One electron on the bare nuclei of CH₃NO₂ (SMILES NC(=O)O)

The 7 nuclei of CH₃NO₂ are fixed by this idealized Z-matrix, in bohr and degrees:
N1
C2 N1 2.55
O3 C2 2.3 N1 127
O4 C2 2.5 N1 110 O3 180
H5 N1 1.9 C2 120 O3 0
H6 N1 1.9 C2 119 O3 180
H7 O4 1.85 C2 103 N1 180
One nonrelativistic electron in ℝ³ has H = −½Δ − Σ Zᵢ/rᵢ in atomic units. We enclose the deepest levels of this ion, CH₃NO₂³¹⁺.

Bounds are rounded outwards (lower ones down, upper ones up). Percentages come from the printed numbers.

Near a nucleus Z, the other 6 attract by Φ + U₁ + U₂ + …, where the multipole Uₗ has the angular mean square (Mₗrˡ)²/(2l+1), so M₁ is the field. Its 1s level should be near e = −Z²/2 − Φ. Distances are shown rounded, but all sums use them unrounded.
N1: Φ = 6/2.55 + 8/4.34 + 8/4.14 + 2×1/1.9 + 1/5.66 ≈ 7.359, so e ≈ −31.859. The fields, 0.92 from C2, 0.47 from O4, 0.42 from O3, 0.28 from H5 and 2 more, combine to M₁ = 1.45; M₂ = 0.516 and M₃ = 0.243.
C2: Φ = 7/2.55 + 8/2.3 + 8/2.5 + 1/3.87 + 1/3.85 + 1/3.43 ≈ 10.233, so e ≈ −28.233. The fields, 1.5 from O3, 1.3 from O4, 1.1 from N1, 0.085 from H7 and 2 more, combine to M₁ = 0.222; M₂ = 0.867 and M₃ = 0.513.
O3: Φ = 7/4.34 + 6/2.3 + 8/4.22 + 1/4.89 + 1/5.98 + 1/4.17 ≈ 6.728, so e ≈ −38.728. The fields, 1.1 from C2, 0.45 from O4, 0.37 from N1, 0.057 from H7 and 2 more, combine to M₁ = 1.94; M₂ = 0.625 and M₃ = 0.230.
O4: Φ = 7/4.14 + 6/2.5 + 8/4.22 + 1/5.91 + 1/4.38 + 1/1.85 ≈ 6.926, so e ≈ −38.926. The fields, 0.96 from C2, 0.45 from O3, 0.41 from N1, 0.29 from H7 and 2 more, combine to M₁ = 1.69; M₂ = 0.485 and M₃ = 0.206.

Cutting space into disjoint balls and their exterior, with Neumann conditions, lowers every level. For a nucleus alone in a ball of radius d, the slopes of hydrogen's regular s and p solutions at Zd give floors, in units of Z²: O (d = 1) has its first two levels above −0.501×64 and −0.159×64; N (d = 0.8) has its first two levels above −0.503×49 and −0.181×49; C (d = 0.8) has its first two levels above −0.509×36 and −0.193×36; H (d = 0.5) has no level under −3.056. In C2's ball the others attract by at most Σ Z/(distance − 0.8) ≈ 7/1.75 + 8/1.5 + 8/1.7 + 1/3.07 + 1/3.05 + 1/2.63, which rounds up to 15.1. The exterior's potential is harmonic, so it is lowest on some ball's surface. For each ball, here are that attraction, the floors under its first two levels, and the floor under the potential on its surface.
ball | others | first | second | surface
N1 | 10.2 | −34.9 | −19.1 | −19.0
C2 | 15.1 | −33.5 | −22.1 | −22.6
O3 | 10.0 | −42.1 | −20.2 | −18.0
O4 | 10.4 | −42.5 | −20.6 | −18.4
H7 (the worst H) | 11.9 | −15.0 | – | −13.9
So at most 4 levels lie under ρ = −22.6, set by C2's surface, and the ground energy is at least −42.5, against −512 for the united atom.

With that count, Temple's lower bound lies about σ²/(−22.6 − e) under the energy of a trial function with variance σ². A plain 1s has σ² ≈ M₁²/Z² + 9M₂²/2Z⁴ + 45M₃²/Z⁶. The factor 1 + Σ Uₗ(1/(lZ²) + r/((l+1)Z)), over l ≤ L, cancels those multipoles and gains about 9M₁²/4Z⁴ + 15M₂²/2Z⁶ + 525M₃²/8Z⁸.
N1: σ² ≈ 1.45²/49 + 0.516²/534 + 0.243²/2614 ≈ 0.043, and with every remainder bounded it is at most 0.044, costing 0.044/9.26 = 0.0048. Polarizing gains 0.0020 + 1.7×10⁻⁵ + 6.7×10⁻⁷, and leaves σ² ≤ 0.00073, 7.0×10⁻⁵, 4.0×10⁻⁵ for L = 1, 2, 3.
C2: σ² ≈ 0.222²/36 + 0.867²/288 + 0.513²/1037 ≈ 0.0042, and with every remainder bounded it is at most 0.0045, costing 0.0045/5.63 = 0.00080. Polarizing gains 8.6×10⁻⁵ + 0.00012 + 1.0×10⁻⁵, and leaves σ² ≤ 0.0031, 0.00035, 3.7×10⁻⁵ for L = 1, 2, 3.
O3: σ² ≈ 1.94²/64 + 0.625²/910 + 0.230²/5825 ≈ 0.059, and with every remainder bounded it is at most 0.060, costing 0.060/16.1 = 0.0037. Polarizing gains 0.0021 + 1.1×10⁻⁵ + 2.1×10⁻⁷, and leaves σ² ≤ 0.00063, 5.0×10⁻⁵, 3.6×10⁻⁵ for L = 1, 2, 3.
O4: σ² ≈ 1.69²/64 + 0.485²/910 + 0.206²/5825 ≈ 0.045, and with every remainder bounded it is at most 0.045, costing 0.045/16.3 = 0.0028. Polarizing gains 0.0016 + 6.7×10⁻⁶ + 1.7×10⁻⁷, and leaves σ² ≤ 0.00037, 3.1×10⁻⁵, 2.1×10⁻⁵ for L = 1, 2, 3.

Lehmann's method treats the 4 functions together: if (H−λ)(H−ρ) is negative on the span of m of them, m levels lie between λ and ρ. Terms between sites are bounded by Cauchy–Schwarz. This and Ritz's upper bounds take 0.4 s of interval arithmetic. The table has each level's enclosure without polarization, its widths before rounding as L grows, and the best enclosure.
level | near | L=0 | widths at L=1, 2, 3 | best | width/Φ
1 | O4 | [−38.9290, −38.9261] | 2×10⁻⁵, 2×10⁻⁶, 1×10⁻⁶ | [−38.927747, −38.927745] | 3×10⁻⁵%
2 | O3 | [−38.7321, −38.7283] | 4×10⁻⁵, 3×10⁻⁶, 2×10⁻⁶ | [−38.730445, −38.730442] | 4×10⁻⁵%
3 | N1 | [−31.8636, −31.8587] | 8×10⁻⁵, 7×10⁻⁶, 4×10⁻⁶ | [−31.860787, −31.860782] | 7×10⁻⁵%
4 | C2 | [−28.23426, −28.23345] | 0.0005, 6×10⁻⁵, 8×10⁻⁶ | [−28.233685, −28.233676] | 9×10⁻⁵%

The O levels spread over at least 0.197, from O4 up to O3. To more digits O3's e is in [−38.7283586, −38.7283585], so level 2 lies between 0.00208 and 0.00209 below it. The balls' −42.5 was 9.2% too low.